Bottom of the lowest band, from local energies, in a hexagonal lattice with plane group p3

A particle in the infinite continuum has H = −∇² + V, where

V = 0.5 C₁ + 0.3 C₂ − 0.3 C₃ + 0.3 C₄
C₁ = cos x + cos y + cos(x − y)
C₂ = sin x − sin y − sin(x − y)
C₃ = sin(2x − y) − sin(x − 2y) − sin(x + y)
C₄ = cos 2x + cos 2y + cos(2x − 2y)

The coordinates are the phases bᵢ·r of the cell's reciprocal basis, so ∇² = ∂x² + ∂x∂y + ∂y², with energies in units of ħ²b₁²/2m. Reciprocal vectors G = (h, j) have integer entries, and |G|² = h² + hj + j². Bound the least energy E₀, which is measured from V's mean.

Bounds are rounded outwards (lower ones down, upper ones up). Percentages come from the printed numbers.

Term by term V ≥ −(0.5×3 + 0.3×3 + 0.3×3 + 0.3×3) = −4.2, and subdividing the cell proves V ≥ v = −1.98. To improve on E₀ ≥ −1.98, write H = (∇ + ∇S)†·(∇ + ∇S) + ε, with S real and periodic. Here ε = V + ∇²S − |∇S|² is the local energy of exp(−S). The first term is nonnegative and annihilates exp(−S), so min ε ≤ E₀ ≤ max ε (Barta).

Build S from C₁, C₂, C₃ and C₄. Each symmetrized wave C below has −∇²C = tC, so its coefficient in ∇Cᵢ·∇Cⱼ is that in CᵢCⱼ times (tᵢ + tⱼ − t)/2.

wave | t | size at most
C₁ | 1 | 3
C₂ | 1 | 3
C₃ | 3 | 3
C₄ | 4 | 3
C₅ = cos(2x − y) + cos(x − 2y) + cos(x + y) | 3 | 3
C₆ = sin 2x − sin 2y − sin(2x − 2y) | 4 | 3
C₇ = cos(3x − y) + cos(2x − 3y) + cos(x + 2y) | 7 | 3
C₈ = sin(3x − y) − sin(2x − 3y) − sin(x + 2y) | 7 | 3
C₉ = cos(3x − 2y) + cos(2x + y) + cos(x − 3y) | 7 | 3
C₁₀ = sin(3x − 2y) − sin(2x + y) − sin(x − 3y) | 7 | 3
C₁₁ = cos 3x + cos 3y + cos(3x − 3y) | 9 | 3
C₁₂ = sin 3x − sin 3y − sin(3x − 3y) | 9 | 3
C₁₃ = cos(4x − 2y) + cos(2x − 4y) + cos(2x + 2y) | 12 | 3
C₁₄ = sin(4x − y) − sin(3x − 4y) − sin(x + 3y) | 13 | 3
C₁₅ = sin(4x − 3y) − sin(3x + y) − sin(x − 4y) | 13 | 3
C₁₆ = cos 4x + cos 4y + cos(4x − 4y) | 16 | 3

C₁² = 3/2 + C₁ + C₅ + (1/2) C₄, so |∇C₁|² = 3/2 + (1/2) C₁ − (1/2) C₅ − (1/2) C₄
C₁C₂ = −C₂ + (1/2) C₆, so ∇C₁·∇C₂ = −(1/2) C₂ − (1/2) C₆
C₁C₃ = (1/2) C₈ + (1/2) C₁₀, so ∇C₁·∇C₃ = −(3/4) C₈ − (3/4) C₁₀
C₁C₄ = (1/2) C₁ + C₅ + (1/2) C₇ + (1/2) C₉ + (1/2) C₁₁, so ∇C₁·∇C₄ = C₁ + C₅ − (1/2) C₇ − (1/2) C₉ − C₁₁
C₂² = 3/2 − C₁ + C₅ − (1/2) C₄, so |∇C₂|² = 3/2 − (1/2) C₁ − (1/2) C₅ + (1/2) C₄
C₂C₃ = −(1/2) C₇ + (1/2) C₉, so ∇C₂·∇C₃ = (3/4) C₇ − (3/4) C₉
C₂C₄ = −(1/2) C₂ − (1/2) C₈ + (1/2) C₁₀ + (1/2) C₁₂, so ∇C₂·∇C₄ = −C₂ + (1/2) C₈ − (1/2) C₁₀ − C₁₂
C₃² = 3/2 − C₅ + C₁₁ − (1/2) C₁₃, so |∇C₃|² = 9/2 − (3/2) C₅ − (3/2) C₁₁ + (3/2) C₁₃
C₃C₄ = −(1/2) C₈ − (1/2) C₁₀ + (1/2) C₁₄ + (1/2) C₁₅, so ∇C₃·∇C₄ = −(3/2) C₁₄ − (3/2) C₁₅
C₄² = 3/2 + C₄ + C₁₃ + (1/2) C₁₆, so |∇C₄|² = 6 + 2 C₄ − 2 C₁₃ − 2 C₁₆

For S = s₁C₁ + s₂C₂ + s₃C₃ + s₄C₄, ε has mean −1.5 s₁² − 1.5 s₂² − 4.5 s₃² − 6 s₄², and its terms include C₁ times 0.5 − s₁ − 0.5 s₁² − 2 s₁s₄ + 0.5 s₂², C₂ times 0.3 − s₂ + s₁s₂ + 2 s₂s₄, C₃ times −0.3 − 3 s₃ and C₄ times 0.3 − 4 s₄ + 0.5 s₁² − 0.5 s₂² − 2 s₄².

The coefficients 0.5, 0.3, −0.1 and 0.075 would make ∇²S cancel V. Tuned for a term-by-term estimate, S = 0.36 C₁ − 0.1 C₃ + 0.088 C₄ gives
ε = −0.285864 + 0.01184 C₁ + 0.3 C₂ − 0.002688 C₄ + 0.01644 C₅ + 0.03168 C₇ − 0.054 C₈ + 0.03168 C₉ − 0.054 C₁₀ + 0.07836 C₁₁ + 0.000488 C₁₃ − 0.0264 C₁₄ − 0.0264 C₁₅ + 0.015488 C₁₆.
The waves add up to at most 1.9484 in size, so E₀ ≥ −2.235, which is no better than v.

Tuned for the true minimum, S = 0.21 C₁ + 0.32 C₂ − 0.053 C₃ + 0.041 C₄ gives
ε = −0.2424765 + 0.30193 C₁ + 0.07344 C₂ − 0.141 C₃ + 0.103488 C₄ + 0.0602435 C₅ + 0.0672 C₆ + 0.03405 C₇ − 0.029815 C₈ − 0.01683 C₉ − 0.003575 C₁₀ + 0.0214335 C₁₁ + 0.02624 C₁₂ − 0.0008515 C₁₃ − 0.006519 C₁₄ − 0.006519 C₁₅ + 0.003362 C₁₆.
At (π, π/2), ε ≈ −0.675, and subdivision proves −0.694 ≤ ε ≤ 1.28 everywhere.

Since min ε is concave in S, it can be maximized numerically, and then proved by subdivision. The listed waves join S in order of their terms' sizes in the last ε above. The shortfall is measured from the upper end of −0.5598 ≤ E₀ ≤ −0.5597, which Ritz's method and a Schur complement give in 445 fully symmetric functions (the ground state is positive, so it has that symmetry).

waves in S | rounded coefficients of C₁, C₂, C₃, C₄ | E₀ ≥ | relative shortfall | time
C₁, C₂, C₃ and C₄ | 0.21, 0.32, −0.054, 0.041 | −0.693 | 24% | 29 ms
+ C₅, C₆ | 0.26, 0.35, −0.061, 0.039 | −0.669 | 20% | 41 ms
+ C₇, C₈, C₁₂ | 0.31, 0.38, −0.079, 0.055 | −0.593 | 5.9% | 70 ms
+ C₉, C₁₀, C₁₁, C₁₃, C₁₄, C₁₅, C₁₆ | 0.29, 0.41, −0.080, 0.048 | −0.585 | 4.5% | 0.1 s
+ 16 more from the previous row's ε | 0.31, 0.41, −0.085, 0.049 | −0.573 | 2.4% | 0.7 s

Add one wave to C₁, C₂, C₃ and C₄ and optimize again, for six of the twelve others. C₅ with a rounded coefficient of 0.0097 gives E₀ ≥ −0.687 (removing 4.5% of the shortfall), C₆ with 0.0079 gives −0.674 (14%), C₈ with −0.0060 gives −0.657 (27%) and C₁₁ with 0.0026 gives −0.689 (3.0%). C₇ and C₁₂ each remove little or nothing.

Second-order perturbation theory gives −0.5²×(3/2)/1 − 0.3²×(3/2)/1 − 0.3²×(3/2)/3 − 0.3²×(3/2)/4 ≈ −0.5888, which is provably too low, by about 5.2% of |E₀|.